# What squares of pair operators can't prove: 6 electrons in 5 orbitals of acrylamide

Acrylamide (C₃H₅NO, SMILES C=CC(N)=O, with its heavy atoms numbered from the left). Bond lengths in Å: C1–C2 1.32; C2–H8 1.08. We keep 6 electrons in 5 localized RHF/6-31G* orbitals, and freeze the other 32. Filled in the mean field: 1 = sp(O), 2 = σ(C2–H8), 3 = π(C1–C2). Empty: 4 = π*(C1–C2), 5 = σ*(C2–H8).

H = Σ h_pq E_pq + ½ Σ (pq|rs) (E_pq E_rs − δ_qr E_ps), where E_pq = a†_p↑ a_q↑ + a†_p↓ a_q↓. It is defined by these rounded integrals, in units of 5 millihartree, with h_pq = h_qp and (pq|rs) = (qp|rs) = (rs|pq). Any others are zero.
h11 = −475, h22 = −493, h33 = −394, h44 = −331, h55 = −311, h12 = −1, h15 = −1, h25 = −38, h34 = 48
(11|11) = 174, (11|22) = 33, (11|33) = 38, (11|44) = 37, (11|55) = 33, (22|22) = 140, (22|33) = 75, (22|44) = 77, (22|55) = 130, (33|33) = 90, (33|44) = 92, (33|55) = 76, (44|44) = 100, (44|55) = 78, (55|55) = 131
(23|23) = 4, (24|24) = 5, (25|25) = 32, (34|34) = 26, (35|35) = 3, (45|45) = 3
(11|15) = −2, (11|25) = 4, (11|34) = −2, (22|15) = 1, (22|25) = 1, (22|34) = −22, (33|15) = 1, (33|25) = 16, (33|34) = −3, (44|15) = 1, (44|25) = 17, (44|34) = 2, (55|15) = 1, (55|34) = −22
(23|24) = −4, (23|35) = 3, (23|45) = −3, (24|35) = −3, (24|45) = 4, (25|34) = −7, (35|45) = −3

Proved bounds are rounded outwards, and gaps and percentages come from the printed numbers. Means, estimates and other approximate numbers below are rounded one at a time, so a list of them can miss its exact total in the last digit, and one that shows as zero may just be small.

A lower bound L on the lowest energy E of 6 electrons is proved by writing H − L as a sum of squares |A|² = A†A, plus terms that vanish for 6 electrons. Suppose that each A is a linear combination of annihilators and products of two annihilators, or is the adjoint of one. These are the D and Q conditions on the two-electron density matrix. How high can L be? It can't exceed the mean of H under any linear rule for taking means that gives 1 the mean 1, those vanishing terms the mean 0, and each such square a nonnegative mean, even if no state has those means. The aim is to build such a rule by hand, with as low an energy as possible, and then to find a square of another type that rules it out.

## How pairs couple

The mean-field determinant Φ = |22200⟩ has the energy −2·475 − 2·493 − 2·394 + 174 + 140 + 90 + 4·33 + 4·38 + 4·75 − 2·4 = −1744. Let P_pp = a_p↓ a_p↑ and P_pq = a_q↓ a_p↑ + a_p↓ a_q↑ remove singlet pairs, and let R_pq = (√2 a_q↑ a_p↑, a_q↓ a_p↑ + a_q↑ a_p↓, √2 a_q↓ a_p↓) remove a triplet pair. Write P12 for P_pq with p = 1 and q = 2, and so on. Each of these operators with p ≠ q is √2 times a normalized one.

H moves a normalized pair from the filled orbitals i, j to the empty orbitals a, b with the amplitude (ia|jb) + (ib|ja) for a singlet and (ia|jb) − (ib|ja) for a triplet, except that each doubly occupied orbital brings a factor 1/√2. Where that factor occurs once, we use 0.7, which keeps the numbers rational and just shrinks that excitation by 1%.

| singlet from | to 44 | to 45 | to 55 |
| --- | --- | --- | --- |
| 11 | 0 | 0 | 0 |
| 12 | 0 | 0 | 0 |
| 13 | 0 | 0 | 0 |
| 22 | 5 | 0 | 32 |
| 23 | 0 | −10 | 0 |
| 33 | 26 | 0 | 3 |

| triplet from | to 45 |
| --- | --- |
| 12 | 0 |
| 13 | 0 |
| 23 | 4 |

## A density matrix that no state has

In a real state, each excitation with the amplitude t has to be paid for with a probability t² of being excited. But pair operators can't tell whether several excitations share the same probability. Choose some filled orbitals and as many empty ones, and let Ω be Φ with all the electrons of the first moved into the second. Match the pairs in the first set one-to-one with those in the second, singlets with singlets and triplets with triplets, and let χ be the sum of those pair excitations of Φ, each with the sign that lowers the energy. Then take means with
ρ = (|Φ⟩⟨Φ| + t |χ⟩⟨Φ| + t |Φ⟩⟨χ| + t² |Ω⟩⟨Ω|)/(1 + t²).
With two or more orbitals in each set, this isn't a positive operator. But if A removes two electrons, with the vectors of coefficients x on the chosen filled pairs and y on the chosen empty ones, then |AΦ| ≥ |x|, |AΩ| ≥ |y| and |⟨Aχ|AΦ⟩| ≤ |x||y|. So the mean of |A|² is at least (|x| − t|y|)²/(1 + t²) ≥ 0. The same holds if A adds two, with x and y exchanged, and operators that add or remove one electron don't see χ at all. With v = −⟨χ|H|Φ⟩, which is the sum of the sizes of the matched amplitudes with each triplet counted three times, and Δ for the energy of Ω above Φ, the mean of H lies (2tv − t²Δ)/(1 + t²) below that in Φ. The best t makes this √(Δ²/4 + v²) − Δ/2. Of the choices that empty just one orbital, the table has only the main ones.

| emptied | filled | v for the best matching | Δ | lowering |
| --- | --- | --- | --- | --- |
| 2 | 5 | 32 | 361 | 2.81 |
| 3 | 4 | 26 | 138 | 4.74 |
| 12 | 45 | 32 | 913 | 1.12 |
| 13 | 45 | 26 | 905 | 0.75 |
| 23 | 45 | 32 + 10 + 26 + 3·4 = 80 | 501 | 12.46 |

The best choice has Ω = |20022⟩ and
χ = (−P55†P22 + 0.5 P45†P23 − P44†P33 − 0.5 R45†·R23) Φ.
The best t is the unrounded lowering divided by v, so take t = 0.16. The mean of H is then −1744 − 12.7744/1.0256 ≤ −1756.45, and no proof from these squares can give a higher L.

For comparison, diagonalizing gives E ≈ −1752.04, and solving the semidefinite program shows that the best such proof gives L ≈ −1758.73 (both computed, not proved). So the true correlation energy is about 8.04, these squares allow 14.73, and ρ accounts for 66% of the difference.

## Looking for a square that it makes negative

The flaw in ρ is that one rare event, Ω, supports many excitations at once. An operator that undoes one electron's excitation can see that, because it meets every pair excitation that this electron is part of. So try squares of A + Σ c B, where A is E_ia, or the spin vector S_ia = ½ a_i† σ a_a with σ the Pauli matrices, and each B is an excitation E_bj or S_bj. Here i and j are among the orbitals that Ω empties, and a and b among those that it fills. Leaving out the factor 1/(1 + t²), the mean of |E_ia|² is 2t², from Ω, that of |E_bj|² is 2, from Φ, and that of E_ia†E_bj is t m, where m = ⟨χ|E_ai E_bj|Φ⟩. Different B have no cross terms. The best coefficients are therefore c = −t m/2, and leave (2 − Σ m²/2) t². For spin vectors, with m = ⟨χ|S_ai·S_bj|Φ⟩, each 2 becomes 1.5.

| A | m | lowest mean, divided by t² |
| --- | --- | --- |
| E25 | −2 with E52, 4 with E43 | −8.00 |
| E34 | 4 with E52, −2 with E43 | −8.00 |

The lowest mean is exactly zero for the other choices of A, which are E24, E35, S24, S25, S34 and S35.

So ρ fails the G condition. Take the square |E25 + 0.16 E52 − 0.32 E43|². Its values in Φ, between Φ and χ, and in Ω are 0.256, −1.6 and 2, so its mean is
(0.256 − 3.2 t + 2 t²)/(1 + t²) ≈ −0.20.
A square can't have a negative mean in any state, so no state, pure or mixed, has the one- and two-electron density matrices of ρ.

## What such squares add to the proof

A square can raise L only if it is negative under every rule that reaches L, and it stays useful in a tight proof only if it is nearly zero in the true ground state. These can pull apart, so beside each of the most negative ones, up to five in all, try the same operators with the coefficients that make it smallest in the ground state. The last column is the rise in the best L when that one square is allowed too (computed, not proved).

| operator to square | mean with ρ | mean in the ground state | rise in L |
| --- | --- | --- | --- |
| E25 + 0.16 E52 − 0.32 E43 | −0.200 | 0.177 | 0.16 |
| E25 + 0.09 E52 − 0.03 E43 | −0.026 | 0.000 | 2.64 |
| E34 − 0.32 E52 + 0.16 E43 | −0.200 | 0.173 | 0.16 |
| E34 − 0.03 E52 + 0.18 E43 | −0.035 | 0.000 | 2.54 |

## Result

It is proved that squares of pair operators alone can't give a bound above −1756.45 for this Hamiltonian, which is about 22 millihartree below the computed E. With all the squares in the last table they would give about −1754.53, and with every square of a one-electron operator (the full G condition) about −1752.35.

# The same method for 8 electrons in 6 orbitals of the molecule ClOC1=CC1

The molecule C₃H₃ClO (SMILES ClOC1=CC1, with its heavy atoms numbered from the left). Bond lengths in Å: C3–C4 1.31; C4–C5 1.50. We keep 8 electrons in 6 localized RHF/6-31G orbitals, and freeze the other 38. Filled in the mean field: 1 = sp(O), 2 = σ(C4–C5), 3 = p(O), 4 = π(C3–C4). Empty: 5 = π*(C3–C4), 6 = σ*(C4–C5).

H = Σ h_pq E_pq + ½ Σ (pq|rs) (E_pq E_rs − δ_qr E_ps), where E_pq = a†_p↑ a_q↑ + a†_p↓ a_q↓. It is defined by these rounded integrals, in units of 10 millihartree, with h_pq = h_qp and (pq|rs) = (qp|rs) = (rs|pq). Any others are zero.
h11 = −397, h22 = −286, h33 = −363, h44 = −266, h55 = −251, h66 = −206, h14 = −2, h15 = 3, h16 = 1, h26 = −14, h34 = −9, h35 = 19, h45 = −13
(11|11) = 91, (11|22) = 18, (11|33) = 72, (11|44) = 24, (11|55) = 30, (11|66) = 18, (22|22) = 64, (22|33) = 20, (22|44) = 40, (22|55) = 39, (22|66) = 60, (33|33) = 76, (33|44) = 27, (33|55) = 33, (33|66) = 20, (44|44) = 46, (44|55) = 46, (44|66) = 40, (55|55) = 50, (55|66) = 40, (66|66) = 61
(13|13) = 10, (15|15) = 1, (24|24) = 2, (25|25) = 2, (26|26) = 15, (34|34) = 1, (35|35) = 4, (45|45) = 14, (46|46) = 1, (56|56) = 1
(11|12) = −1, (11|15) = −3, (11|16) = −1, (11|26) = 1, (11|34) = 1, (11|35) = −12, (11|45) = 6, (22|12) = 1, (22|15) = 1, (22|26) = 1, (22|34) = −1, (22|35) = 4, (22|45) = −7, (33|15) = −1, (33|26) = 1, (33|34) = 1, (33|35) = −11, (33|45) = 7, (44|12) = 1, (44|15) = 1, (44|26) = 6, (44|35) = 4, (44|45) = −1, (55|12) = 1, (55|26) = 6, (55|34) = 1, (55|35) = 3, (55|45) = 2, (66|12) = 1, (66|15) = 1, (66|26) = 1, (66|34) = −2, (66|35) = 4, (66|45) = −8
(13|15) = −3, (15|35) = 1, (24|25) = −2, (24|46) = 1, (24|56) = −1, (25|46) = −1, (25|56) = 1, (26|34) = −1, (26|35) = 1, (26|45) = −5, (34|45) = 3, (35|45) = −1, (46|56) = −1

A lower bound L on the lowest energy E of 8 electrons is proved by writing H − L as a sum of squares |A|² = A†A, plus terms that vanish for 8 electrons. Suppose that each A is a linear combination of annihilators and products of two annihilators, or is the adjoint of one.

## How pairs couple

The mean-field determinant Φ = |222200⟩ has the energy −2·397 − 2·286 − 2·363 − 2·266 + 91 + 64 + 76 + 46 + 4·18 + 4·72 + 4·24 + 4·20 + 4·40 + 4·27 − 2·10 − 2·2 − 2·1 = −1569.

| singlet from | to 55 | to 56 | to 66 |
| --- | --- | --- | --- |
| 11 | 1 | 0 | 0 |
| 12 | 0 | 0 | 0 |
| 13 | 1.4 | 0 | 0 |
| 14 | 0 | 0 | 0 |
| 22 | 2 | 0 | 15 |
| 23 | 0 | 1 | 0 |
| 24 | 0 | −6 | 0 |
| 33 | 4 | 0 | 0 |
| 34 | −1.4 | 0 | 0 |
| 44 | 14 | 0 | 1 |

| triplet from | to 56 |
| --- | --- |
| 12 | 0 |
| 13 | 0 |
| 14 | 0 |
| 23 | −1 |
| 24 | 4 |
| 34 | 0 |

## A density matrix that no state has

Of the choices that empty just one orbital, the table has only the main ones.

| emptied | filled | v for the best matching | Δ | lowering |
| --- | --- | --- | --- | --- |
| 2 | 6 | 15 | 159 | 1.40 |
| 4 | 5 | 14 | 70 | 2.70 |
| 12 | 56 | 1 + 15 = 16 | 412 | 0.62 |
| 13 | 56 | 4 | 762 | 0.02 |
| 14 | 56 | 14 | 412 | 0.48 |
| 23 | 56 | 15 + 1 + 4 + 3·1 = 23 | 335 | 1.57 |
| 24 | 56 | 15 + 6 + 14 + 3·4 = 47 | 233 | 9.12 |
| 34 | 56 | 14 | 337 | 0.58 |

The best choice has Ω = |202022⟩ and
χ = (−P66†P22 + 0.5 P56†P24 − P55†P44 − 0.5 R56†·R24) Φ.
The best t is the unrounded lowering divided by v, so take t = 0.19. The mean of H is then −1569 − 9.4487/1.0361 ≤ −1578.11, and no proof from these squares can give a higher L.

For comparison, diagonalizing gives E ≈ −1573.83, and solving the semidefinite program shows that the best such proof gives L ≈ −1579.26 (both computed, not proved). So the true correlation energy is about 4.83, these squares allow 10.26, and ρ accounts for 79% of the difference.

## Looking for a square that it makes negative

| A | m | lowest mean, divided by t² |
| --- | --- | --- |
| E26 | −2 with E62, 4 with E54 | −8.00 |
| E45 | 4 with E62, −2 with E54 | −8.00 |

The lowest mean is exactly zero for the other choices of A, which are E25, E46, S25, S26, S45 and S46.

So ρ fails the G condition. Take the square |E26 + 0.19 E62 − 0.38 E54|². Its values in Φ, between Φ and χ, and in Ω are 0.361, −1.9 and 2, so its mean is
(0.361 − 3.8 t + 2 t²)/(1 + t²) ≈ −0.28.
A square can't have a negative mean in any state, so no state, pure or mixed, has the one- and two-electron density matrices of ρ.

## What such squares add to the proof

The last column is the rise in the best L when that one square is allowed too (computed, not proved).

| operator to square | mean with ρ | mean in the ground state | rise in L |
| --- | --- | --- | --- |
| E26 + 0.19 E62 − 0.38 E54 | −0.279 | 0.239 | 0.60 |
| E26 + 0.09 E62 − 0.05 E54 | −0.049 | 0.002 | 1.62 |
| E45 − 0.38 E62 + 0.19 E54 | −0.279 | 0.228 | 0.59 |
| E45 − 0.04 E62 + 0.19 E54 | −0.056 | 0.002 | 1.41 |

## Result

It is proved that squares of pair operators alone can't give a bound above −1578.11 for this Hamiltonian, which is about 43 millihartree below the computed E. With all the squares in the last table they would give about −1576.34, and with every square of a one-electron operator (the full G condition) about −1573.97.

# The same method for three C–N σ bonds of trimethylamine with its N–C4 bond stretched to 3.40 Å

Trimethylamine (C₃H₉N, SMILES CN(C)C, with its heavy atoms numbered from the left), with its N–C4 bond stretched from 1.45 to 3.40 Å. Bond lengths in Å: C1–N, N–C3 1.45. We keep 6 electrons in 6 delocalized RHF/6-31G* orbitals, named by their main parts, and freeze the other 28. Filled in the mean field: 1 = σ(C1–N) + σ(N–C3), 2 = σ(C1–N) − σ(N–C3), 3 = σ(N–C4). Empty: 4 = σ*(N–C4), 5 = σ*(C1–N) − σ*(N–C3), 6 = σ*(C1–N) + σ*(N–C3). Only the repulsion integrals that round to at least 20 millihartree in size are kept, and the mean field of the others is included in h.

H = Σ h_pq E_pq + ½ Σ (pq|rs) (E_pq E_rs − δ_qr E_ps), where E_pq = a†_p↑ a_q↑ + a†_p↓ a_q↓. It is defined by these rounded integrals, in units of 10 millihartree, with h_pq = h_qp and (pq|rs) = (qp|rs) = (rs|pq). Any others are zero.
h11 = −345, h22 = −299, h33 = −197, h44 = −200, h55 = −211, h66 = −208, h15 = 45, h26 = 36, h34 = −74
(11|11) = 70, (11|22) = 60, (11|33) = 35, (11|44) = 38, (11|55) = 59, (11|66) = 56, (22|22) = 59, (22|33) = 34, (22|44) = 36, (22|55) = 53, (22|66) = 56, (33|33) = 37, (33|44) = 39, (33|55) = 31, (33|66) = 33, (44|44) = 43, (44|55) = 34, (44|66) = 37, (55|55) = 55, (55|66) = 52, (66|66) = 57
(12|12) = 14, (13|13) = 3, (14|14) = 3, (15|15) = 13, (16|16) = 5, (25|25) = 7, (26|26) = 13, (34|34) = 20, (45|45) = 2, (56|56) = 11
(11|15) = −14, (11|26) = −7, (11|34) = 20, (22|15) = −7, (22|26) = −8, (22|34) = 18, (33|15) = −7, (33|26) = −7, (33|34) = 2, (44|14) = 2, (44|15) = −8, (44|26) = −9, (44|34) = 3, (55|15) = −9, (55|26) = −4, (55|34) = 16, (66|15) = −7, (66|26) = −9, (66|34) = 18
(12|25) = 5, (12|56) = 11, (13|14) = 3, (13|35) = −2, (13|45) = −2, (14|35) = −2, (14|45) = −2, (15|26) = 10, (15|34) = −7, (16|25) = 5, (16|56) = 3, (25|56) = 6, (26|34) = −6, (35|45) = 2

A lower bound L on the lowest energy E of 6 electrons is proved by writing H − L as a sum of squares |A|² = A†A, plus terms that vanish for 6 electrons. Suppose that each A is a linear combination of annihilators and products of two annihilators, or is the adjoint of one.

## How pairs couple

The mean-field determinant Φ = |222000⟩ has the energy −2·345 − 2·299 − 2·197 + 70 + 59 + 37 + 4·60 + 4·35 + 4·34 − 2·14 − 2·3 = −1034.

| singlet from | to 44 | to 45 | to 46 | to 55 | to 56 | to 66 |
| --- | --- | --- | --- | --- | --- | --- |
| 11 | 3 | 0 | 0 | 13 | 0 | 5 |
| 12 | 0 | 0 | 0 | 0 | 15 | 0 |
| 13 | 0 | −9 | 0 | 0 | 0 | 0 |
| 22 | 0 | 0 | 0 | 7 | 0 | 13 |
| 23 | 0 | 0 | −6 | 0 | 0 | 0 |
| 33 | 20 | 0 | 0 | 0 | 0 | 0 |

| triplet from | to 45 | to 46 | to 56 |
| --- | --- | --- | --- |
| 12 | 0 | 0 | 5 |
| 13 | 5 | 0 | 0 |
| 23 | 0 | 6 | 0 |

## A density matrix that no state has

Of the choices that empty just one orbital, the table has only the main ones.

| emptied | filled | v for the best matching | Δ | lowering |
| --- | --- | --- | --- | --- |
| 3 | 4 | 20 | 20 | 12.36 |
| 12 | 45 | 13 | 325 | 0.52 |
| 12 | 46 | 3 + 13 = 16 | 357 | 0.72 |
| 12 | 56 | 13 + 15 + 13 + 3·5 = 56 | 393 | 7.82 |
| 13 | 45 | 13 + 9 + 20 + 3·5 = 57 | 245 | 12.61 |
| 13 | 46 | 5 + 20 = 25 | 269 | 2.30 |
| 13 | 56 | 13 | 351 | 0.48 |
| 23 | 45 | 7 + 20 = 27 | 178 | 4.01 |
| 23 | 46 | 13 + 6 + 20 + 3·6 = 57 | 206 | 14.72 |
| 23 | 56 | 13 | 298 | 0.57 |
| 123 | 456 | 13 + 15 + 9 + 13 + 6 + 20 + 3·5 + 3·5 + 3·6 = 124 | 417 | 34.09 |

The best choice has Ω = |000222⟩ and
χ = (−P55†P11 − 0.5 P56†P12 + 0.5 P45†P13 − P66†P22 + 0.5 P46†P23 − P44†P33 − 0.5 R56†·R12 − 0.5 R45†·R13 − 0.5 R46†·R23) Φ.
The best t is the unrounded lowering divided by v, so take t = 0.27. The mean of H is then −1034 − 36.5607/1.0729 ≤ −1068.07, and no proof from these squares can give a higher L.

For comparison, diagonalizing gives E ≈ −1050.29, and solving the semidefinite program shows that the best such proof gives L ≈ −1073.91 (both computed, not proved). So the true correlation energy is about 16.29, these squares allow 39.91, and ρ accounts for 75% of the difference.

## Looking for a square that it makes negative

| A | m | lowest mean, divided by t² |
| --- | --- | --- |
| E15 | −2 with E51, −4 with E62, 4 with E43 | −16.00 |
| E26 | −4 with E51, −2 with E62, 4 with E43 | −16.00 |
| E34 | 4 with E51, 4 with E62, −2 with E43 | −16.00 |

The lowest mean is exactly zero for the other choices of A, which are E14, E16, E24, E25, E35, E36, S14, S15, S16, S24, S25, S26, S34, S35 and S36.

So ρ fails the G condition. Take the square |E15 + 0.27 E51 + 0.54 E62 − 0.54 E43|². Its values in Φ, between Φ and χ, and in Ω are 1.3122, −4.86 and 2, so its mean is
(1.3122 − 9.72 t + 2 t²)/(1 + t²) ≈ −1.1.
A square can't have a negative mean in any state, so no state, pure or mixed, has the one- and two-electron density matrices of ρ.

## What such squares add to the proof

The last column is the rise in the best L when that one square is allowed too (computed, not proved).

| operator to square | mean with ρ | mean in the ground state | rise in L |
| --- | --- | --- | --- |
| E15 + 0.27 E51 + 0.54 E62 − 0.54 E43 | −1.087 | 0.957 | 3.71 |
| E15 + 0.06 E51 + 0.06 E62 − 0.02 E43 | −0.071 | 0.000 | 0.12 |
| E26 + 0.54 E51 + 0.27 E62 − 0.54 E43 | −1.087 | 0.939 | 3.63 |
| E26 + 0.06 E51 + 0.07 E62 − 0.03 E43 | −0.098 | 0.001 | 0.73 |
| E34 − 0.54 E51 − 0.54 E62 + 0.27 E43 | −1.087 | 1.257 | 0.50 |
| E34 − 0.01 E51 − 0.01 E62 + 0.6 E43 | 0.163 | 0.003 | 0.00 |

## Result

It is proved that squares of pair operators alone can't give a bound above −1068.07 for this Hamiltonian, which is about 178 millihartree below the computed E. With all the squares in the last table they would give about −1068.81, and with every square of a one-electron operator (the full G condition) about −1051.12.